A ring of 19 squares around 2/5 of a flux quantum

· A B C D E
F G ○ H I ·
J K L M N ·
O P Q R S ·

A flux f = 2/5 threads the hole ○, and the lettered unit squares are field-free, with Neumann walls. Bound the lowest eigenvalue λ₁ of the continuum magnetic Laplacian.

Bounds, including those on the difference between two levels, are rounded outwards (lower ones down, upper ones up). Gaps and that difference come from the printed bounds.

For an upper bound, let ψ have constant modulus, and let its phase change only across the strips from the hole to the outside: B of length 1; FG, HI and LQ of length 2. They add like resistors, to Σ1/length = 5/2, so λ₁ ≤ (4π/5)²/(19×5/2) ≤ 0.133.

From below, split ψ into its means on the squares and a remainder, which costs at least π². That gives 1/λ₁ ≤ 1/a + 1/π², where a is the lowest level of the squares' graph Laplacian, with the phase 4π/5 on KL and PQ. Less 0.0459, that matrix has these Gaussian pivots:

square | neighbours | diagonal | pivot
A | B G | 1.9541 | 1.954
B | A C | 1.9541 | 1.442
C | B D H | 2.9541 | 2.261
D | C E I | 2.9541 | 2.512
E | D | 0.9541 | 0.556
F | G J | 1.9541 | 1.954
G | A F K | 2.9541 | 1.677
H | C I M | 2.9541 | 2.353
I | D H N | 2.9541 | 1.529
J | F K O | 2.9541 | 2.282
K | G J L P | 3.9541 | 2.583
L | K M Q | 2.9541 | 2.567
M | H L N R | 3.9541 | 2.958
N | I M S | 2.9541 | 1.669
O | J P | 1.9541 | 1.366
P | K O Q | 2.9541 | 1.341
Q | L P R | 2.9541 | 1.333
R | M Q S | 2.9541 | 1.379
S | N R | 1.9541 | 5.3×10⁻⁵

All 19 are positive, so a > 0.0459 and λ₁ ≥ 0.0456. On Crouzeix–Raviart triangles of diameter h:

h | edges | Liu's bound | linear Ritz | gap/Ritz | time
1 | 126 | 0.0511 | 0.0657 | 22% | 20 ms
1/2 | 480 | 0.0547 | 0.0606 | 9.7% | 60 ms
1/4 | 1872 | 0.0563 | 0.0587 | 4.1% | 0.1 s
1/8 | 7392 | 0.05703 | 0.05797 | 1.6% | 0.4 s

Given Liu's bound on a higher level, Lehmann–Goerisch with quartic elements encloses two.

f | graph bound | given | λ₁ | λ₂ | strips' bound
1/10 | 0.00332 | λ₃ ≥ 0.523 | 0.004155 to 0.004156 | 0.2758 to 0.2759 | 2π²/2375 ≤ 0.00832
1/5 | 0.0130 | λ₃ ≥ 0.549 | 0.01630 to 0.01632 | 0.2438 to 0.2439 | 8π²/2375 ≤ 0.0333
3/10 | 0.0282 | λ₃ ≥ 0.578 | 0.03527 to 0.03528 | 0.2050 to 0.2051 | 18π²/2375 ≤ 0.0749
2/5 | 0.0456 | λ₃ ≥ 0.6 | 0.05749 to 0.05750 | 0.1691 to 0.1692 | 32π²/2375 ≤ 0.133
9/20 | 0.0526 | λ₃ ≥ 0.606 | 0.06654 to 0.06655 | 0.1564 to 0.1565 | 81π²/4750 ≤ 0.169
1/2 | 0.0553 | λ₃ ≥ 0.608 | 0.07026 to 0.07027 | 0.1514 to 0.1516 | 2π²/95 ≤ 0.208

At f = 1/2 they avoid crossing by 0.0811 to 0.0814, and the lower quartic state has these probabilities, in percent and uncertified:

  · 0.5 0.4 3.0 5.2 6.1
3.8 2.7   ○ 5.0 6.0   ·
5.3 5.4 6.4 6.9 7.3   ·
6.4 6.7 7.2 7.7 8.0   ·